Limits on short-range order in an alloy on the pyrochlore lattice

The infinite pyrochlore lattice has sites (0,0,0), (1,1,0), (1,0,1), (0,1,1), repeated with periods (2,2,0), (2,0,2) and (0,2,2), with metric R² = x² + y² + z². A fraction θ of the sites hold solute atoms (n = 1), and the rest host atoms (n = 0). Each symmetry class of pairs has a mean P = ⟨nᵢnⱼ⟩ and a Warren–Cowley parameter α = (P − θ²)/(θ − θ²).

class | R² | example | pairs per site
1 | 2 | (0,0,0) to (1,1,0) | 3
2 | 6 | (0,0,0) to (2,−1,1) | 6
3′ | 8 | (0,0,0) to (2,2,0), a site at its midpoint | 3

Bound α₃′ from both sides, over all arrangements with (θ, α₁, α₂) = (1/5, 0.75, 0.75), (2/5, 0.75, 0.5), (1/4, 0.2, 0), (1/3, −0.25, −0.2), (1/5, −0.15, 0.05), (1/2, 0.3, 0.6), (1/2, 0.5, 0.75), (1/6, −0.15, −0.2) or (2/5, 0, −0.35).

An inequality that holds in every state of a small cluster can be averaged over all the cluster's symmetry images. That makes it a linear constraint on the moments (θ, P₁, P₂, P₃′) in any configuration, periodic or not. Below, a, b, c, … are the values on a cluster's sites, in order, and brackets give the classes of their pairs. Coexisting domains of periodic structures attain any weighted mean of their moments.

For (1/5, 0.75, 0.75), P = (1 + 4α)/25.
Trivially P₁ ≥ 0, so α₁ ≥ −1/4. Let I be solute atoms only at (0,0,0), (3,3,0), (0,5,1), (0,3,3), (0,1,5), with periods (2,0,2), (2,6,−4), (−2,6,4) (36-site cell, space group P-1), with moments (5/36, 0, 0, 1/108). Let II be solute atoms only where x + y + z ≡ 0 mod 4 (4-site cell, space group R-3m), with moments (1/4, 0, 0, 1/4). The mixture (9/20) I + (11/20) II attains it.
On the pair a (0,0,0), b (1,1,0) [in class 1], L₁ = ⟨b(1−a)⟩ = θ − P₁ ≥ 0.
P₁ = θ − L₁ ≤ 1/5, so α₁ ≤ 1. Let III be the pure host, with moments (0, 0, 0, 0). Let IV be the pure solute, with moments (1, 1, 1, 1). The mixture (4/5) III + (1/5) IV attains it.

Now fix α₁ = 0.75, so that P₁ = 4/25.
On the triangle a (−1,−1,0), b (0,0,0), c (1,0,1) [ab, bc in class 1; ac in 2], the integer N = a−b+c has ⟨N⟩ = θ and ⟨N²⟩ = 3θ − 4P₁ + 2P₂, so N(N−1) ≥ 0 gives L₂ = θ − 2P₁ + P₂ ≥ 0.
P₂ = 2P₁ + L₂ − θ ≥ 3/25, so α₂ ≥ 1/2. Let V be solute atoms only at (0,0,0), (3,3,0), (3,0,3), (0,3,3), with periods (4,0,0), (0,4,0), (0,0,4) (16-site cell, space group P-43m), with moments (1/4, 1/8, 0, 0). The mixture (14/25) III + (8/25) V + (3/25) IV attains it.
On (0,0,0), (1,1,0), (2,−1,1) [ab in 1; ac, bc in 2], (a+b−c)(a+b−c−1) ≥ 0 gives L₃ = θ + P₁ − 2P₂ ≥ 0.
P₂ = (θ + P₁ − L₃)/2 ≤ 9/50, so α₂ ≤ 7/8. Let VI be solute atoms only at (0,0,0), (2,3,1), (3,1,2), (1,2,3), with periods (4,0,0), (0,4,0), (0,0,4) (16-site cell, space group P4₁32), with moments (1/4, 0, 1/8, 0). The mixture (17/25) III + (4/25) VI + (4/25) IV attains it.

Now fix α₂ = 0.75, so that P₁ = 4/25 and P₂ = 4/25.
On (0,0,0), (2,2,0), (1,0,1) [ac in 1; bc in 2; ab in 3′], (a+b−c)(a+b−c−1) ≥ 0 gives L₄ = θ − P₁ − P₂ + P₃′ ≥ 0.
P₃′ = P₁ + P₂ + L₄ − θ ≥ 3/25, so α₃′ ≥ 1/2. Let VII be solute atoms only at (0,0,0), (−2,2,0), (3,3,0), (1,0,1), (0,1,1), (3,2,1), (2,3,1), (0,−2,2), (1,−1,2), (−2,0,2), (−1,1,2), (0,−1,3), (−1,0,3), (2,1,3), (1,2,3), (1,1,4), with periods (4,4,0), (4,0,4), (0,4,4) (32-site cell, space group F-43m), with moments (1/2, 1/4, 1/4, 0). The mixture (18/25) III + (4/25) VII + (3/25) IV attains it.
On (0,0,0), (2,2,0) [in class 3′], L₅ = ⟨b(1−a)⟩ = θ − P₃′ ≥ 0.
P₃′ = θ − L₅ ≤ 1/5, so α₃′ ≤ 1. Let VIII be solute atoms only where y ≡ 1 mod 2 (4-site cell, space group Imma), with moments (1/2, 1/6, 1/6, 1/2). The mixture (37/50) III + (3/25) VIII + (7/50) IV attains it. These bounds on α₃′ span 40% of a lone pair's range, −1/4 to 1. They rule out α₃′ = 0.

For (2/5, 0.75, 0.5), P = (4 + 6α)/25, so P₁ = 17/50 and P₂ = 7/25.
On (0,0,0), (1,1,0), (2,2,0) [ab, bc in 1; ac in 3′], (a−b+c)(a−b+c−1) ≥ 0 gives L₆ = θ − 2P₁ + P₃′ ≥ 0.
P₃′ = 2P₁ + L₆ − θ ≥ 7/25, so α₃′ ≥ 1/2. The mixture (6/25) III + (12/25) V + (7/25) IV attains it.
On the sites of L₄, (b+c−a)(b+c−a−1) ≥ 0 gives L₇ = θ − P₁ + P₂ − P₃′ ≥ 0.
P₃′ = θ − P₁ + P₂ − L₇ ≤ 17/50, so α₃′ ≤ 3/4. Let IX be solute atoms only where x + y − z ≡ 0 mod 8 (8-site cell, space group R-3m), with moments (3/8, 1/4, 1/8, 1/4). The mixture (3/10) III + (12/25) IX + (11/50) IV attains it. These bounds on α₃′ span 15% of a lone pair's range, −2/3 to 1. They rule out α₃′ = 0.

For (1/4, 0.2, 0), P = (1 + 3α)/16, so P₁ = 1/10 and P₂ = 1/16.
Trivially P₃′ ≥ 0, so α₃′ ≥ −1/3. The mixture (3/20) III + (1/5) VI + (1/2) V + (3/20) VII attains it.
P₃′ = θ − P₁ + P₂ − L₇ ≤ 17/80, so α₃′ ≤ 4/5. The mixture (3/10) III + (1/4) II + (3/10) IX + (3/20) VIII attains it. These bounds on α₃′ span 85% of a lone pair's range, −1/3 to 1.

For (1/3, −0.25, −0.2), P = (1 + 2α)/9, so P₁ = 1/18 and P₂ = 1/15.
On a (2,1,−1), b (1,2,−1), c (0,0,0), d (1,1,0), e (2,2,0), f (1,0,1), g (0,1,1) [ab, ad, ae, bd, be, cd, cf, cg, de, df, dg, fg in 1; ac, af, bc, bg, ef, eg in 2; ag, bf, ce in 3′], N = a+b+c+2d+e+f+g has ⟨N⟩ = 8θ and ⟨N²⟩ = 10θ + 36P₁ + 12P₂ + 6P₃′, so (N−2)(N−3) ≥ 0 gives L₈ = 1 − 5θ + 6P₁ + 2P₂ + P₃′ ≥ 0.
P₃′ = 5θ + L₈ − 1 − 6P₁ − 2P₂ ≥ 1/5, so α₃′ ≥ 2/5. Let X be solute atoms only where 3x + z ≡ 1, 3 mod 6 (12-site cell, space group C2/c), with moments (1/3, 1/18, 1/18, 2/9). Let XI be solute atoms only where 3x + z ≡ 0, 2, 5, 9 mod 12 (24-site cell, space group P2₁/c), with moments (1/3, 1/18, 5/36, 1/18). The mixture (13/15) X + (2/15) XI attains it.
On a (2,1,−1), b (0,0,0), c (2,2,0), d (1,0,1), e (0,1,1) [ac, bd, be, de in 1; ab, ad, cd, ce in 2; ae, bc in 3′], N = b+d+e−a−c has ⟨N⟩ = θ and ⟨N²⟩ = 5θ + 8P₁ − 8P₂ − 4P₃′, so N(N−1) ≥ 0 gives L₉ = θ + 2P₁ − 2P₂ − P₃′ ≥ 0.
P₃′ = θ + 2P₁ − 2P₂ − L₉ ≤ 14/45, so α₃′ ≤ 9/10. The mixture (26/45) II + (4/45) VI + (1/3) VIII attains it. These bounds on α₃′ span 33% of a lone pair's range, −1/2 to 1. They rule out α₃′ = 0.

For (1/5, −0.15, 0.05), P = (1 + 4α)/25, so P₁ = 2/125 and P₂ = 6/125.
Trivially P₃′ ≥ 0, so α₃′ ≥ −1/4. Let XII be solute atoms only where x + y − z ≡ 2 mod 8 (8-site cell, space group R-3m), with moments (1/8, 0, 0, 0). Let XIII be solute atoms only at (1,1,0), (0,1,1), (2,3,1), (1,3,2), with periods (2,0,2), (2,4,−2), (−2,4,2) (16-site cell, space group Cmcm), with moments (1/4, 1/24, 1/24, 0). The mixture (1/25) III + (8/25) XII + (32/125) VI + (48/125) XIII attains it.
P₃′ = θ + 2P₁ − 2P₂ − L₉ ≤ 17/125, so α₃′ ≤ 3/5. The mixture (37/125) III + (44/125) II + (32/125) VI + (12/125) VIII attains it. These bounds on α₃′ span 68% of a lone pair's range, −1/4 to 1.

For (1/2, 0.3, 0.6), P = (1 + α)/4, so P₁ = 13/40 and P₂ = 2/5.
On a (2,1,−1), b (1,2,−1), c (3,−1,0), d (0,0,0), e (2,2,0), f (1,0,1), g (0,1,1), k (3,2,1), l (2,0,2), add these lines, whose means follow the arrows:
  2(a + g) + f + l → 6θ
  ek + fl − (ab + ae + dg + fg) → −2P₁
  −(ad + af + ak + bg + cf + cl + ef + eg + gl + kl) → −10P₂
  2ag + bf + bk + de + dl → 6P₃′
  ce + ck − (al + gk) → 0, in a further class 4, with R² = 10
Over 2⁹ states the least sum is 0, so L₁₀ = 3θ − P₁ − 5P₂ + 3P₃′ ≥ 0.
P₃′ = (P₁ + 5P₂ + L₁₀ − 3θ)/3 ≥ 11/40, so α₃′ ≥ 1/10. Let XIV be host atoms only at (0,2,−2), (1,3,−2), (1,−2,−1), (0,0,0), (1,5,0), (1,0,1), (0,5,1), (0,−2,2), (3,1,2), (1,2,3), (0,3,3), (0,1,5), with periods (4,0,0), (2,6,0), (2,0,6) (36-site cell, space group I4₁/amd), with moments (2/3, 11/27, 14/27, 1/3). The mixture (11/40) III + (27/40) XIV + (1/20) IV attains it.
P₃′ = θ + 2P₁ − 2P₂ − L₉ ≤ 7/20, so α₃′ ≤ 2/5. The mixture (1/80) III + (3/5) VI + (3/40) VIII + (5/16) IV attains it. These bounds on α₃′ span 15% of a lone pair's range, −1 to 1. They rule out α₃′ = 0.

For (1/2, 0.5, 0.75), P = (1 + α)/4, so P₁ = 3/8 and P₂ = 7/16.
On a (1,2,−1), b (0,0,0), c (1,1,0), d (2,2,0), e (3,3,0), f (1,0,1), g (0,1,1), k (3,2,1), l (2,3,1), m (1,−1,2), o (2,0,2), p (3,1,2), r (4,2,2), s (3,0,3), t (2,1,3), add:
  4(a + m + r) + c + d + f + k + o + p → 18θ
  2(bg + el + st) + cg + dl + fg + kl + ot + pt → 12P₁
  −(ck + cl + co + df + dg + dp + fp + ft + go + ko + kt + lp) − 2(ab + ae + ag + al + bm + er + gm + lr + ms + mt + rs + rt) → −36P₂
  bd + bo + ce + ep + fs + ks → 6P₃′
  bl + bt + eg + et + gs + ls − (bk + bp + cs + ds + ef + eo) → 0, in a further class 5, with R² = 14
Over 2¹⁵ states the least sum is 0, so L₁₁ = 3θ + 2P₁ − 6P₂ + P₃′ ≥ 0.
P₃′ = 6P₂ + L₁₁ − 3θ − 2P₁ ≥ 3/8, so α₃′ ≥ 1/2. The mixture (1/8) III + (1/2) VI + (3/8) IV attains it.
P₃′ = θ + 2P₁ − 2P₂ − L₉ ≤ 3/8, so α₃′ ≤ 1/2. The mixture (1/8) III + (1/2) VI + (3/8) IV attains it. That forces α₃′ = 1/2.

For (1/6, −0.15, −0.2), P = (1 + 5α)/36, so P₁ = 1/144 and P₂ = 0.
On the sites of L₈, N = a+b+c+d+e+f+g has ⟨N⟩ = 7θ and ⟨N²⟩ = 7θ + 24P₁ + 12P₂ + 6P₃′, so (N−1)(N−2) ≥ 0 gives L₁₂ = 1 − 7θ + 12P₁ + 6P₂ + 3P₃′ ≥ 0.
P₃′ = (7θ + L₁₂ − 1 − 12P₁ − 6P₂)/3 ≥ 1/36, so α₃′ ≥ 0. Let XV be solute atoms only where 3y + z ≡ 0 mod 6 (12-site cell, space group C2/c), with moments (1/6, 0, 0, 1/18). Let XVI be solute atoms only at (0,1,−3), (0,0,0), (1,1,0), (−2,0,2), (1,3,2), (0,1,5), with periods (2,−2,0), (4,4,0), (2,2,8) (32-site cell, space group C2/m), with moments (3/16, 1/48, 0, 1/48). The mixture (1/4) I + (5/12) XV + (1/3) XVI only reaches 1/30.
On a (3,0,−1), b (2,1,−1), c (1,2,−1), d (3,−1,0), e (0,0,0), f (4,0,0), g (1,1,0), k (2,2,0), l (2,−1,1), m (1,0,1), o (0,1,1), p (4,1,1), r (3,2,1), s (1,−1,2), t (2,0,2), u (3,1,2), add:
  2(c + g + m + s) + b + k + l + t → 12θ
  −(ab + bc + bg + ck + dl + eg + em + gk + go + kr + lm + ls + mo + mt + st + tu) − 2(bk + lt) → −20P₁
  2(ak + be + bf + br + ce + co + dt + el + es + fl + ko + kp + lu + os + ot + pt) + ag + al + ap + bd + bm + dm + dp + fr + fu + gl + gr + gt + km + ku + mu + rt → 48P₂
  −(ac + bo + cr + ds + ek + et + lo + su) − 2(cm + gs) → −12P₃′
  ao + do + er + eu − (cf + cp + fs + ps) → 0, in class 5
Over 2¹⁶ states the least sum is 0, so L₁₃ = 3θ − 5P₁ + 12P₂ − 3P₃′ ≥ 0.
P₃′ = (3θ − 5P₁ + 12P₂ − L₁₃)/3 ≤ 67/432, so α₃′ ≤ 11/12. Let XVII be solute atoms only at (1,3,−2), (0,0,0), (1,1,0), (1,0,1), (0,1,1), (1,−2,3), (0,3,3), (0,4,4), with periods (4,0,0), (2,6,0), (2,0,6) (36-site cell, space group I4₁/amd), with moments (2/9, 1/9, 0, 1/27). The mixture (47/144) III + (1/16) XVII + (11/18) II attains it. These bounds on α₃′ span 76% of a lone pair's range, −1/5 to 1.

For (2/5, 0, −0.35), P = (4 + 6α)/25, so P₁ = 4/25 and P₂ = 19/250.
On the octahedron a (2,1,−1), b (1,2,−1), c (0,0,0), d (2,2,0), e (1,0,1), f (0,1,1) [ab, ad, bd, ce, cf, ef in 1; ac, ae, bc, bf, de, df in 2; af, be, cd in 3′], N = a+b+c+d+e+f has ⟨N⟩ = 6θ and ⟨N²⟩ = 6θ + 12P₁ + 12P₂ + 6P₃′, so (N−2)(N−3) ≥ 0 gives L₁₄ = 1 − 4θ + 2P₁ + 2P₂ + P₃′ ≥ 0.
P₃′ = 4θ + L₁₄ − 1 − 2P₁ − 2P₂ ≥ 16/125, so α₃′ ≥ −2/15. Let XVIII be solute atoms only where z ≡ 0 mod 3 (12-site cell, space group I4₁/amd), with moments (1/3, 1/9, 0, 1/9). Let XIX be solute atoms only at (3,1,−2), (1,3,−2), (0,3,−1), (0,0,0), (1,1,0), (−2,2,0), (−1,3,0), (3,3,0), (1,5,0), (0,1,1), (2,3,1), (3,1,2), (1,3,2), (1,−2,3), (0,−1,3), (3,0,3), (−2,1,3), (2,1,3), (0,3,3), (0,1,5), with periods (4,4,0), (4,−4,0), (2,0,6) (48-site cell, space group C2/c), with moments (5/12, 11/72, 7/72, 1/6). Let XX be solute atoms only at (0,2,−2), (1,3,−2), (0,3,−1), (0,0,0), (−2,2,0), (3,3,0), (1,0,1), (0,1,1), (3,2,1), (2,3,1), (−2,0,2), (−1,1,2), (−1,0,3), (2,1,3), (1,2,3), (1,1,4), with periods (0,4,0), (4,0,4), (4,0,−4) (32-site cell, space group P-4m2), with moments (1/2, 1/4, 1/6, 1/6). The mixture (12/25) XVIII + (6/25) XIX + (26/125) XX + (9/125) VII attains it.
On a cluster of 18 sites, optimized weights (not listed), checked on all 2¹⁸ states, give L₁₅ = 13 + 11θ − 88P₁ + 163P₂ − 62P₃′ ≥ 0.
P₃′ = (13 + 11θ − 88P₁ + 163P₂ − L₁₅)/62 ≤ 3927/15500, so α₃′ ≤ 1447/3720. Let XXI be host atoms only at (0,2,−2), (1,3,−2), (0,0,0), (1,1,0), (0,4,0), (1,5,0), (1,0,1), (0,1,1), (1,4,1), (0,5,1), (1,−2,3), (2,1,3), (1,2,3), (0,3,3), (1,1,4), (0,4,4), with periods (4,0,0), (2,6,0), (2,0,6) (36-site cell, space group Fddd), with moments (5/9, 10/27, 2/9, 8/27). The mixture (1347/2500) XVIII + (14/125) IX + (351/1250) VIII + (171/2500) XXI only reaches 83/225. These bounds on α₃′ span 31% of a lone pair's range, −2/3 to 1.

The searches whose results were kept took 4 s.